15 + 1 + 3 unequal charges on the sphere S³ with the Riesz repulsion 1/r²

19 classical particles lie on the unit sphere in ℝ⁴: 15 of kind A with charge q = 1, 1 of kind B with charge q = 2 and 3 of kind C with charge q = 3. A pair at chord distance r has the energy qq′ times 1/r². Enclose the lowest total energy E₀.

Bounds are rounded outwards (lower ones down, upper ones up). Unless stated otherwise, gaps come from the printed bounds, and shares of the gap are rounded so that they add up.

With t = x·y = 1 − r²/2, two unit charges have f(t) = 1/(2 − 2t). The zonal polynomials of S³ are P₁ = t, P₂ = (4t² − 1)/3, P₃ = 2t³ − t, P₄ = (16t⁴ − 12t² + 1)/5, … By the addition theorem, Σ_ij z_i z_j P_k(t_ij) ≥ 0 for any weights z.

First take z = q. Then any h = Σ c_k P_k ≤ f with c₁, c₂, … ≥ 0 gives E₀ ≥ [676c₀ − 46h(1)]/2, as Σq = 26 and Σq² = 46. That is the Delsarte–Yudin problem for M = 338/23 ≈ 14.696 equal particles. If their low multipoles vanished, a particle's partners would have Σ t^j = M⟨t^j⟩ − 1, with the uniform average ⟨t^j⟩, that is −1, 2.6739, −1, 0.837, −1, … The best h of degree m touches f at the nodes t of their Gauss or Radau rule, with weights w, and proves 23 Σ w f. The table uses the unrounded t and w.
m | t (w) | f(t) | lower bound
1 | −0.073 (13.7) | 0.4660 | 146.7
2 | −1 (2.48), 0.132 (11.22) | 0.2500, 0.5759 | 162.8
3 | −0.598 (5.59), 0.289 (8.11) | 0.3129, 0.7029 | 171.30
4 | −1 (0.22), −0.561 (5.57), 0.297 (7.9) | 0.2500, 0.3203, 0.7113 | 171.60

A single h touches f at the same t for all pairs, whatever their charges. Instead give pairs of the kinds a and b their own h_ab = c_ab + Σ G_k[a, b] P_k ≤ f. If the matrices G_k are positive semidefinite, each multipole term T_k = ½ Σ_ij q_i q_j G_k[a_i, a_j] P_k(t_ij) is nonnegative, and E is a constant plus Σ_pairs qq′(f − h_ab) + Σ T_k. A certificate of degree 3, checked in interval arithmetic, is
h_AA = 0.6628 + 0.824 P₁ + 0.605 P₂ + 0.323 P₃
h_AB = 0.6508 + 0.75 P₁ + 0.504 P₂ + 0.222 P₃
h_AC = 0.6369 + 0.692 P₁ + 0.43 P₂ + 0.164 P₃
h_BC = 0.6185 + 0.63 P₁ + 0.359 P₂ + 0.113 P₃
h_CC = 0.6019 + 0.582 P₁ + 0.306 P₂ + 0.084 P₃
The lone B has no pair of its own, and G_k[B, B] = 0.683, 0.422, 0.153. The G_k pass an exact positivity test, with determinants 2.3×10⁻⁷, 1.2×10⁻⁷, 7.3×10⁻⁸. The constant is qq′c_ab for each pair, less ½q² Σ_k G_k[a, a] for each particle:
E₀ ≥ 105 × 0.6628 + 30 × 0.6508 + 135 × 0.6369 + 18 × 0.6185 + 27 × 0.6019 − 7.5 × 1.752 − 2 × 1.258 − 13.5 × 0.972 = 173.7058.

Semidefinite programs give the best certificates. The middle columns are the dual optimum's nearest shell with at least 0.05 partners, as t (partners), and are uncertified.
degree | A around A | A around B | A around C | B around C | C around C | lower bound | seconds
1 | −0.013 (14) | −0.053 (15) | −0.093 (15) | −0.137 (1) | −0.18 (2) | 147.1 | 0.1
2 | 0.224 (11.83) | 0.161 (11.16) | 0.098 (11.5) | 0.025 (1) | −0.049 (2) | 163.8 | 0.2
3 | 0.435 (7.04) | 0.332 (8.76) | 0.23 (10.68) | 0.108 (0.68) | −0.013 (0.83) | 173.77 | 0.2
4 | 0.487 (5.82) | 0.345 (9.82) | 0.253 (10.16) | 0.1 (0.38) | −0.024 (1.24) | 175.423 | 0.3
5 | 0.481 (6.06) | 0.364 (7.81) | 0.287 (8.77) | 0.119 (0.7) | 0.028 (1.17) | 175.844 | 0.3
9 | 0.481 (6.13) | 0.364 (7.57) | 0.286 (8.58) | 0.121 (0.74) | 0.029 (1.24) | 175.848 | 0.7
16 | 0.481 (6.13) | 0.364 (7.57) | 0.286 (8.58) | 0.121 (0.74) | 0.029 (1.24) | 175.848 | 1.1

The best of 800 numerical descents has its nearest pairs in these ranges (up to four in a row).
pairs | t (partners) | energy of all such pairs
A around A | 0.58 to 0.45 (5.07), 0.38 to 0.34 (0.53), 0.2 (0.27), −0.02 to −0.12 (1.2) | 65.6253
A around B | 0.43 to 0.37 (7), −0.04 (2), −0.33 (1), −0.44 (2) | 17.4237
A around C | 0.33 to 0.24 (7.33), 0.18 (0.33), 0.11 (0.67), 0.03 (0.67) | 73.0763
B around C | 0.12 to 0.08 (0.67), −0.68 (0.33) | 8.4684
C around C | 0.09 (0.67), −0.04 (0.67), −0.78 (0.67) | 11.7856
So 175.848 ≤ E₀ ≤ 176.380. Relative to the correlation energy (the 138.6 saved over random positions), the gap is 3.4% with a single h of degree 4, and with matrices 21% at degree 1, 9.1% at 2, 1.9% at 3, 0.69% at 4, 0.39% at 5, 0.38% at 9 and 0.38% at 16.

From unrounded values, the last gap comes from f − h on AA pairs (29%), f − h on AC pairs (26%), T₅ (16%), f − h on AB pairs (10%) and other terms, each no larger (19% in all). In the degree-16 certificate, the top eigenvectors of G₁, G₂, …, times the charges, weight a C 2.41, 1.9, 1.27, 0.39, −0.84 times as much as an A, against the charge ratio 3.